The occupation of 35a in bromochlorofluoromethane from energy bounds alone

Bromochlorofluoromethane, CHBrClF, has the SMILES FC(Cl)Br, whose order numbers its heavy atoms. The conformer taken has these (x, y, z) in Å: F1 (0.50, −1.29, 0.23), C2 (−0.09, −0.10, 0.06), Cl3 (0.40, 1.01, 1.32), Br4 (0.38, 0.60, −1.68), H on C2 (−1.18, −0.22, 0.08). Ĥ is the Coulomb Hamiltonian of 8 electrons (60 more are frozen) in 7 orbitals: 31a² 32a² 33a² 34a² of Hartree–Fock (RHF) in cc-pVDZ, and the span of their 3 most occupied MP2 natural virtuals. Its rounded integrals define a finite-basis problem, not the continuum one. Energies are in mEh, with totals counted from E(RHF) = −3169.759 Eh. The Fock levels are 31a −493 (86% on Cl3), 32a −467 (63% on Cl3), 33a −436 (94% on Br4), 34a −426 (83% on Br4), 35a 331, 36a 748 and 37a 752. Percentages are uncertified weights of orbitals on atoms and, below, of vectors in excitations i → a of the RHF determinant (only the largest are listed).

ψ is the lowest of 490 ¹A states (in C₁), and A is the occupation of 35a, the number of electrons in that orbital. Operators are projected on these states. Enclose ⟨A⟩ in ψ from the concavity of the lowest energy of Ĥ + λA, using a sharp floor under the second level and these trial states, found anew at each λ in fixed orbitals: configuration interaction truncated by excitation rank. Bounds are rounded outwards. Widths are taken from the printed bounds; other table entries, intermediate steps and diagnostics use unrounded values.

As exceptions, the worked example's bounds on ⟨A⟩, its δ, each λ* and ratios quoted in the text come from the printed numbers. The Ritz bound U is rounded up, and Temple's L down.

The RHF value is 0. A's spectrum lies between A₋ = 0 and A₊ = 2. With ψ as a trial state, the lowest ¹A level of Ĥ + λA obeys E₀(λ) ≤ E₀(0) + λ⟨A⟩. So ⟨A⟩ is enclosed by a Ritz bound U ≥ E₀(0) and Temple's L = E − σ²/(β − E) ≤ E₀(±λ), where E and σ are a trial state's mean energy and spread. β is the second level (at λ = 0, 85% 34a → 35a) rounded down, and is proved by an untimed Cholesky factorization after lifting the lowest state. λ is in mEh.

CISDT (255 functions) has U = −29.57. At λ = 500, L = −26.906 − 23.834²/(807 + 26.906) ≈ −27.59, so ⟨A⟩ ≥ (−27.59 + 29.57)/500 ≈ 0.003. At λ = −200, L = −31.937 − 29.119²/(226 + 31.937) ≈ −35.23, so ⟨A⟩ ≤ (−29.57 + 35.23)/200 ≈ 0.029.
λ | E | σ | β | L | ⟨A⟩
−1000 | −1090.36 | 28.1 | −1091 | none | –
−500 | −93.34 | 33.1 | −94 | none | –
−200 | −31.94 | 29.1 | 226 | −35.23 | ≤ 0.029
−100 | −30.56 | 27.2 | 326 | −32.64 | ≤ 0.031
−50 | −30.03 | 26.6 | 375 | −31.78 | ≤ 0.045
0 | −29.58 | 26.1 | 425 | −31.08 | –
100 | −28.82 | 25.3 | 523 | −29.99 | ≥ −0.005
200 | −28.21 | 24.8 | 621 | −29.16 | ≥ 0.002
500 | −26.91 | 23.8 | 807 | −27.59 | ≥ 0.003
1000 | −25.62 | 23.1 | 808 | −26.26 | ≥ 0.003
2000 | −24.31 | 22.6 | 808 | −24.93 | ≥ 0.002

Summed over excited states, the uncertified curvature −E₀″(0) is χ = 2×0.0722²/979 (49% 33a² → 35a²) + 2×0.0294²/981 (26% 33a → 37a) + 2×0.0602²/1307 (42% 33a 34a → 35a 37a) + 2×0.0328²/1442 (31% 32a² → 35a²) + … ≈ 2.32×10⁻⁵. If the uncertainty δ = U − L(0) = 1.51 and χ stayed constant, ±λ would give a width of 2δ/λ + χλ, which is least, 0.017, at λ* = √(3.02/(2.32×10⁻⁵)) ≈ 360. At the two best λ, though, E − L is 0.68 and 3.3. Of the actual 0.026, rounding aside, about 66% comes from the errors of L, 28% from curvature and the rest from the error of U. Upper bounds E cannot replace L: doing so at λ = ±10 would claim [0.00843, 0.00865], and miss the true 0.00877.

For each trial space, trying round λ in a range set by λ*, the excitation gap and A's spread, and with the width in units of 0.00877, the distance from RHF's 0 to the uncertified true 0.00877:
trial | dimension | ms each | δ | λ* | best λ tried | lower | upper | width
RHF | 1 | <0.1 | 130 | 3300 | 5000, −200 | A₋ | 1.2 | 140
CISD | 91 | 0.7 | 1.5 | 360 | 500, −200 | 0.003 | 0.029 | 3.0
CISDT | 255 | 4 | 1.5 | 360 | 500, −200 | 0.003 | 0.029 | 3.0
CISDTQ | 420 | 9 | 0.0012 | 10 | ±10 | 0.00854 | 0.00902 | 0.055
CISDTQ5 | 480 | 14 | 0.0011 | 9.7 | ±10 | 0.00855 | 0.00900 | 0.051

From CISDT to CISDTQ5, δ shrinks 1400-fold and the width 58-fold. The largest changes of occupation from RHF are 33a −0.016, 34a −0.014, 35a +0.009, 36a +0.013 and 37a +0.013 (uncertified).

Varying C2–Cl3 (moving its two sides rigidly), with new orbitals, CISDTQ5 gives:
C2–Cl3 | RHF value | β − U | δ | λ | lower | upper
1.50 Å | 0 | 411 | 0.0039 | ±20 | 0.0111 | 0.0123
1.75 Å | 0 | 455 | 0.0011 | ±10 | 0.00855 | 0.00900
2.40 Å | 0 | 193 | 0.069 | ±20 | 0.032 | 0.044
2.80 Å | 0 | 91 | 0.69 | ±20 | 0.13 | 0.25

So ⟨A⟩ is lower at 1.75 Å than at any other value shown.